A donor near a hard surface in a strong magnetic field

A unit charge sits at the origin, and the electron is kept to −1 < z by a hard wall, with no image forces. In effective atomic units the nonrelativistic electron has H = ½(p + A)² − 50 − 1/r, with A = 50(−y, x, 0), so B = 100, and the lowest Landau level is at 0. In the 3D continuum, enclose E, the second level with L_z = 0.

Bounds, including those on constants and percentages, are rounded outwards (lower ones down, upper ones up), as are the least and greatest depths. Gaps and percentages come from the printed numbers.

The Landau level n costs 100n. Let Vₙ(z) be the attraction's element between levels 0 and n. A unit charge at the origin has V₀ = √50·g, with ζ = √50·|z| and g = √π exp(ζ²) erfc ζ. That peaks at √(50π) ≤ 12.54, where (Vₙ/V₀)² = 1/4, 9/64 and 25/256 for n = 1, 2, 3, and falls as 1/|z| − 0.01/|z|³. On n ≥ 1, a computed matrix norm gives 1/r ≤ 1.61n√B, so the attraction uses at most 1.61/√100 ≤ 0.17 of those levels' cost. Completing the square on them puts E between the second levels of the 1D wells V₀ and
  W = V₀ + Y/0.83,  Y = Σ Vₙχₙ over all n ≥ 1.
Freezing z gives χₙ = Vₙ/(100n), and Schur's test allows the smoothed χₙ = (100n + ½p_z²)⁻¹Vₙ, taken on the whole line. The table's Y is summed from unrounded Vₙ.
z | axial attraction | V₀ | V₁ | V₂ | frozen Y | smoothed Y
0 | ∞ | 12.5 | 6.27 | 4.7 | 0.69 | 0.35
0.025 | 40.0 | 10.4 | 4.26 | 2.8 | 0.25 | 0.19
0.05 | 20.0 | 8.76 | 2.98 | 1.7 | 0.11 | 0.10
0.1 | 10.0 | 6.56 | 1.56 | 0.70 | 0.027 | 0.034
0.2 | 5.00 | 4.21 | 0.534 | 0.15 | 0.0030 | 0.0046
0.5 | 2.00 | 1.93 | 0.0651 | 0.0059 | 4.2e-5 | 5.6e-5
2 | 0.500 | 0.499 | 0.00123 | 9.0e-6 | 1.5e-8 | 1.5e-8

The nodes of u″ = −q²u, q² = 2(depth + ε), count the levels below ε. Take ε = −0.587 with the frozen W's greatest depth in each step, and ε = −0.202 with V₀'s least. Start from u(−1) = 0, and carry q and u′/u unrounded.
z | greatest | q | final u′/u | least | q | final u′/u
−1 to −0.4 | 2.38 | 1.89 | 0.879 | 0.99 | 1.26 | 1.34
−0.4 to −0.2 | 4.23 | 2.70 | −0.618 | 2.36 | 2.08 | 0.329
−0.2 to −0.09 | 6.98 | 3.58 | −2.26 | 4.2 | 2.83 | −0.559
−0.09 to −0.01 | 12.2 | 4.82 | −5.21 | 6.91 | 3.66 | −1.74
−0.01 to 0.1 | 13.4 | 5.06 | −23.3 | 6.55 | 3.56 | −4.03
0.1 to 0.5 | 6.61 | 3.47 | 1.19 (after a node) | 1.92 | 1.85 | 5.77 (after a node)
0.5 to 0.8 | 1.94 | 1.64 | 0.220 | 1.22 | 1.43 | 1.80
0.8 to 1 | 1.24 | 1.14 | −0.0443 | 0.988 | 1.25 | 1.08
1 to 1.3 | 0.992 | 0.900 | −0.297 | 0.764 | 1.06 | 0.548
1.3 to 1.5 | 0.767 | 0.600 | −0.393 | 0.662 | 0.959 | 0.326
1.5 to 1.9 | 0.665 | 0.395 | −0.542 | 0.523 | 0.801 | 0.0525
1.9 to 2.3 | 0.526 | 0.349i | −0.629 | 0.432 | 0.678 | −0.133
2.3 to 2.8 | 0.435 | 0.551i | −0.694 | 0.356 | 0.555 | −0.313
2.8 to 3.8 | 0.358 | 0.677i | −0.747 | 0.262 | 0.346 | −0.649
Beyond 3.8 the depths 0.264 and 0 add a node if u′/u < −0.804 and −0.636. With 1 and 2 nodes, −0.587 ≤ E ≤ −0.202.

With fine steps, and χ₁ to χ_N smoothed and used in the trial f(z)(|0⟩ + Σχₙ|n⟩):
N | lower | upper | gap/binding | seconds
0 | −0.3229 | −0.3214 | 0.47% | 0.2
1 | −0.32260 | −0.32200 | 0.19% | 0.3
3 | −0.32254 | −0.32215 | 0.12% | 0.3
10 | −0.32251 | −0.32221 | 0.093% | 0.3
40 | −0.32251 | −0.32222 | 0.090% | 0.3
Relative gaps use the electron's binding energy at the best upper bound, 0.32222. The adiabatic approximation, which keeps V₀ alone, has its level between −0.32151 and −0.32145. So the fine steps account for a gap of at most 0.019%, and that approximation misses between 0.22% and 0.33% of the binding.

The adiabatic state has ⟨V₀⟩ ≈ 0.659, ⟨z⟩ ≈ 2.3 and √⟨z²⟩ ≈ 2.58 (uncertified), and rms distance from the axis √(2/100) ≈ 0.141.

Varying L_z:
L_z | lower | upper
0 | −0.32251 | −0.32222
−1 | −0.288197 | −0.288114
−2 | −0.268035 | −0.267979
−3 | −0.253631 | −0.253586
−4 | −0.242436 | −0.242397
−5 | −0.233307 | −0.233271